Do the charges −1, −1.05 and 1.2 bind at masses 1, 0.8 and 1/4?

In the 3D continuum (ħ = 1), three particles with masses 1, 0.8 and 1/4 and charges −1, −1.05 and 1.2 have
H = p₁²/2 + 5p₂²/8 + 2p₃² + 1.05/r₁₂ − 1.2/r₁₃ − 1.26/r₂₃.
E is the bottom of the spectrum at zero total momentum.

Final and intermediate bounds are rounded outwards (lower ones down, upper ones up), with their coefficients rounded in the safe direction. Percentages come from the printed numbers.

1. The threshold. The atom 13 has reduced mass 0.2 and energy −0.144 and the atom 23 has reduced mass 4/21 and energy −0.1512, so binding means E < −0.1512. Far away, particle 1 feels −0.15/r, which guarantees some binding but not how much.

2. One exponential. Any state's mean energy bounds E from above. Put r₁₂ = x + y, r₁₃ = x + z, r₂₃ = y + z, with volume r₁₂r₁₃r₂₃ dx dy dz. For the weight exp(−αx − βy − γz), let Π = αβγ. In units of 1/Π³, the overlap (the integral of 1) is 2(α + β + γ)(αβ + αγ + βγ) − 4Π, and the integral of 1/r₁₂ is 2α²β² + (α + β + γ)Π. By parts, ψ = e^(−F) has ⟨p²⟩ = ⟨∇²F⟩/2. Between two exponentials with exponents a, b and a′, b′ at a particle, its p² gives (a + b)(a′ + b′) − (ab′ + a′b)(1 − cos θ), with θ the angle there, and the integral of 1 − cos θ₁ is 4α²(β + γ). Take ψ = exp(−r₁₂/2 − 9r₁₃/2 − 5r₂₃).
ψ² has (α, β, γ) = (10, 11, 19), Π = 2090 and overlap 2·40·509 − 4·2090 = 32360. 1/r₁₂ gives 2·110² + 83600 = 107800, 1/r₁₃ gives 2·190² + 83600 = 155800 and 1/r₂₃ gives 2·209² + 83600 = 170962.
Then p₁² gives (1/2)·107800 + (9/2)·155800 = 755000, p₂² gives (1/2)·107800 + 5·170962 = 908710 and p₃² gives (9/2)·155800 + 5·170962 = 1555910. The kinetic energy is (1/2)·755000 + (5/8)·908710 + 2·1555910 = 16229055/4 and the net attraction is −1.05·107800 + 1.2·155800 + 1.26·170962 = 289182.12.
Multiplying the exponents by λ gives ⟨H⟩ ≤ 125.379λ² − 8.93640λ. At λ ≈ 0.03564, E ≤ −8.93640²/(4·125.379) ≤ −0.15923. That is 5.3% below −0.1512.

3. Two exponentials. Take ψ = φ + 2χ/3, with φ = exp(−r₁₂ − 9r₁₃ − 3r₂₃) and χ = exp(−r₁₂ − 2r₁₃ − 9r₂₃).
φ² has (α, β, γ) = (20, 8, 24), Π = 3840 and overlap 2·52·832 − 4·3840 = 71168. 1/r₁₂ gives 2·160² + 199680 = 250880, 1/r₁₃ gives 2·480² + 199680 = 660480 and 1/r₂₃ gives 2·192² + 199680 = 273408.
Then p₁² gives 250880 + 9·660480 = 6195200, p₂² gives 250880 + 3·273408 = 1071104 and p₃² gives 9·660480 + 3·273408 = 6764544. The kinetic energy is (1/2)·6195200 + (5/8)·1071104 + 2·6764544 = 17296128 and the net attraction is −1.05·250880 + 1.2·660480 + 1.26·273408 = 873646.08.
φχ has (α, β, γ) = (13, 14, 23), Π = 4186 and overlap 2·50·803 − 4·4186 = 63556. 1/r₁₂ gives 2·182² + 209300 = 275548, 1/r₁₃ gives 2·299² + 209300 = 388102 and 1/r₂₃ gives 2·322² + 209300 = 416668. The three 1 − cos θ give 25012, 28224 and 57132.
Then p₁² gives 30·63556 − 11·25012 = 1631548, p₂² gives 40·63556 − 12·28224 = 2203552 and p₃² gives 132·63556 − 87·57132 = 3418908. The kinetic energy is (1/2)·1631548 + (5/8)·2203552 + 2·3418908 = 9030810 and the net attraction is −1.05·275548 + 1.2·388102 + 1.26·416668 = 701398.68.
χ² has (α, β, γ) = (6, 20, 22), Π = 2640 and overlap 2·48·692 − 4·2640 = 55872. 1/r₁₂ gives 2·120² + 126720 = 155520, 1/r₁₃ gives 2·132² + 126720 = 161568 and 1/r₂₃ gives 2·440² + 126720 = 513920.
Then p₁² gives 155520 + 2·161568 = 478656, p₂² gives 155520 + 9·513920 = 4780800 and p₃² gives 2·161568 + 9·513920 = 4948416. The kinetic energy is (1/2)·478656 + (5/8)·4780800 + 2·4948416 = 13124160 and the net attraction is −1.05·155520 + 1.2·161568 + 1.26·513920 = 678124.8.
Relative to φ², the other two have the weights (4/3)·(1920/2093)³ ≈ 1.029283 and (4/9)·(16/11)³ ≈ 1.367727. The sums are about 213003 for the norm, 44541700 for the kinetic energy and 2523070 for the attraction.
Multiplying the exponents by λ gives ⟨H⟩ ≤ 209.114λ² − 11.8452λ. At λ ≈ 0.02832, E ≤ −11.8452²/(4·209.114) ≤ −0.16774.

Result: E ≤ −0.16774. The system is bound by at least 0.16774 − 0.1512 = 0.01654, or about 10.9% of the atom's binding energy. A large basis gives −0.17513 (uncertified), so the proof finds about 69% of the binding.
Step 3's state has ⟨1/r₁₂⟩ ≤ 0.0994, ⟨1/r₁₃⟩ ≈ 0.170 and ⟨1/r₂₃⟩ ≈ 0.187. So it stays below −0.1512 while the coefficient of 1/r₁₂ is under 1.05 + 0.01654/0.0994 ≥ 1.21.

Second case. Three particles with masses 1, 0.8 and 1/4 and charges −1, −1.2 and 1.2 have
H = p₁²/2 + 5p₂²/8 + 2p₃² + 1.2/r₁₂ − 1.2/r₁₃ − 1.44/r₂₃.

1. The threshold. The atom 13 has reduced mass 0.2 and energy −0.144 and the atom 23 has reduced mass 4/21 and energy −864/4375, so binding means E < −864/4375 ≈ −0.19749.

2. One exponential. Take ψ = exp(−r₁₂/2 − 13r₂₃/2).
ψ² has (α, β, γ) = (1, 14, 13), Π = 182 and overlap 2·28·209 − 4·182 = 10976. 1/r₁₂ gives 2·14² + 5096 = 5488, 1/r₁₃ gives 2·13² + 5096 = 5434 and 1/r₂₃ gives 2·182² + 5096 = 71344.
Then p₁² gives (1/2)·5488 = 2744, p₂² gives (1/2)·5488 + (13/2)·71344 = 466480 and p₃² gives (13/2)·71344 = 463736. The kinetic energy is (1/2)·2744 + (5/8)·466480 + 2·463736 = 1220394 and the net attraction is −1.2·5488 + 1.2·5434 + 1.44·71344 = 102670.56.
Multiplying the exponents by λ gives ⟨H⟩ ≤ 111.188λ² − 9.35409λ. At λ ≈ 0.04206, E ≤ −9.35409²/(4·111.188) ≤ −0.19673. That is 0.38% above −864/4375.

3. Two exponentials. Take ψ = φ + χ/2, with φ = exp(r₁₂ − 9r₁₃ − 7r₂₃) and χ = exp(−r₁₂ − 10r₂₃).
φ² has (α, β, γ) = (16, 12, 32), Π = 6144 and overlap 2·60·1088 − 4·6144 = 105984. 1/r₁₂ gives 2·192² + 368640 = 442368, 1/r₁₃ gives 2·512² + 368640 = 892928 and 1/r₂₃ gives 2·384² + 368640 = 663552.
Then p₁² gives −442368 + 9·892928 = 7593984, p₂² gives −442368 + 7·663552 = 4202496 and p₃² gives 9·892928 + 7·663552 = 12681216. The kinetic energy is (1/2)·7593984 + (5/8)·4202496 + 2·12681216 = 31785984 and the net attraction is −1.2·442368 + 1.2·892928 + 1.44·663552 = 1496186.88.
φχ has (α, β, γ) = (9, 17, 26), Π = 3978 and overlap 2·52·829 − 4·3978 = 70304. 1/r₁₂ gives 2·153² + 206856 = 253674, 1/r₁₃ gives 2·234² + 206856 = 316368 and 1/r₂₃ gives 2·442² + 206856 = 597584. The three 1 − cos θ give 13932, 40460 and 70304.
Then p₁² gives 8·70304 − 9·13932 = 437044, p₂² gives 66·70304 + 3·40460 = 4761444 and p₃² gives 160·70304 − 90·70304 = 4921280. The kinetic energy is (1/2)·437044 + (5/8)·4761444 + 2·4921280 = 26073969/2 and the net attraction is −1.2·253674 + 1.2·316368 + 1.44·597584 = 935753.76.
χ² has (α, β, γ) = (2, 22, 20), Π = 880 and overlap 2·44·524 − 4·880 = 42592. 1/r₁₂ gives 2·44² + 38720 = 42592, 1/r₁₃ gives 2·40² + 38720 = 41920 and 1/r₂₃ gives 2·440² + 38720 = 425920.
Then p₁² gives 42592, p₂² gives 42592 + 10·425920 = 4301792 and p₃² gives 10·425920 = 4259200. The kinetic energy is (1/2)·42592 + (5/8)·4301792 + 2·4259200 = 11228316 and the net attraction is −1.2·42592 + 1.2·41920 + 1.44·425920 = 612518.4.
Relative to φ², the other two have the weights (1024/663)³ ≈ 3.6843365 and (1/4)·(384/55)³ ≈ 85.083552. The sums are about 3988886.2 for the norm, 1035163600 for the kinetic energy and 57059060 for the attraction.
Multiplying the exponents by λ gives ⟨H⟩ ≤ 259.512λ² − 14.3045λ. At λ ≈ 0.02756, E ≤ −14.3045²/(4·259.512) ≤ −0.19711.

Result: E ≤ −864/4375, the threshold itself. The trial states reach only −0.19711, so they fail to prove binding. A large basis reaches −0.19992 (uncertified).